Relaxation rate of a birth–death process with self-repressed production

A count n = 0, 1, 2, … rises by one at rate b(n) = 0.25n + 4/(n + 5) (division + self-repressed production) and falls by one at rate d(n) = n (decay). Bound the generator's gap Δ, with no cut-off on n.

Bounds are rounded outwards (lower ones down, upper ones up). Percentages come from the printed bounds.

For any observable f, the differences f(n+1) − f(n) decay under a tridiagonal matrix whose row n is −d(n), a(n) = b(n) + d(n+1), −b(n+1). Constants drop out, so its lowest level is Δ. A positive trial vector with successive ratios v(n) gives Chen's Barta-type bound Δ ≥ inf κ(n), κ = a(n) − d(n)/v(n−1) − b(n+1)v(n).
With v = 1, κ = (3n² + 33n + 106)/[4(n + 5)(n + 6)], and runs 53/60, 71/84, 23/28, 29/36, 0.794, 0.786, …. Its infimum is the limit n → ∞, so Δ ≥ 3/4.
With v = 21/20, κ = (59n³ + 1888n² + 15063n + 42210)/[1680(n + 5)(n + 6)], and runs 0.8375, 47/56, 41/48, 92/105, 0.902, 0.931, …. Its least value is at n = 0, so Δ ≥ 67/80.

From π(n+1)/π(n) = b(n)/d(n+1), the equilibrium π runs 0.42, 0.34, 0.16, 0.056, 0.017, 0.0050, …, with median 1. Hardy's inequality gives Δ ≥ 1/(4B), where B is the largest product of a tail's probability and the resistance Σ1/(πb) between it and the median. From the unrounded π, the largest on each side are 1/b(0) = 5/4 for n = 0 and 0.236 × 3.21 for n ≥ 2. So Δ ≥ 1/(4 × 1.25) ≥ 0.200.

To force κ ≥ x, take p(n) = b(n+1)v(n) from the pivots p(n) = a(n) − x − b(n)d(n)/p(n−1):
n | b | d | a | p at x = 0.84, rounded down | at 0.86, up
0 | 0.8 | 0 | 1.8 | 0.96 | 0.94
1 | 11/12 | 1 | 35/12 | 1.12 | 1.09
2 | 15/14 | 2 | 57/14 | 1.31 | 1.25
3 | 1.25 | 3 | 5.25 | 1.54 | 1.39
4 | 13/9 | 4 | 58/9 | 1.85 | 1.43
5 | 1.65 | 5 | 7.65 | 2.35 | 1.03
6 | 41/22 | 6 | 195/22 | – | −2.85
As p(5) ≥ (5/4)b(6), continue with v = 5/4. Then κ(6 + j) − 0.84 ≥ (55j³ + 1534j² + 13047j + 32708)/[400(j + 11)(j + 12)] ≥ 0, so Δ ≥ 0.84. The pivot −2.85 shows that a finite block has a level at or below 0.86, so Δ ≤ 0.86.

The same two tests, with x optimized:
pivots kept | tail v | Δ ≥ | Δ ≤ | width over the best upper bound | seconds
2 | 21/20 | 0.838 | 1.26 | 50% | 0.1
4 | 21/20 | 0.8451 | 0.927 | 9.6% | 0.1
6 | 51/50 | 0.848718 | 0.862 | 1.6% | 0.1
7 | 51/50 | 0.848744 | 0.8535 | 0.56% | 0.1
9 | 51/50 | 0.848773 | 0.84933 | 0.066% | 0.1
11 | 51/50 | 0.848778 | 0.848834 | 0.0066% | 0.1
13 | 51/50 | 0.848779 | 0.848785 | <0.001% | 0.1

So 0.848779 ≤ Δ ≤ 0.848785, a width of under 0.001% of the upper bound. Hardy reaches 24% of that bound, and v = 21/20 reaches 99%. The test function n has ⟨b⟩/Var n ≈ 0.925/1.09, about 1.00 times that bound (uncertified).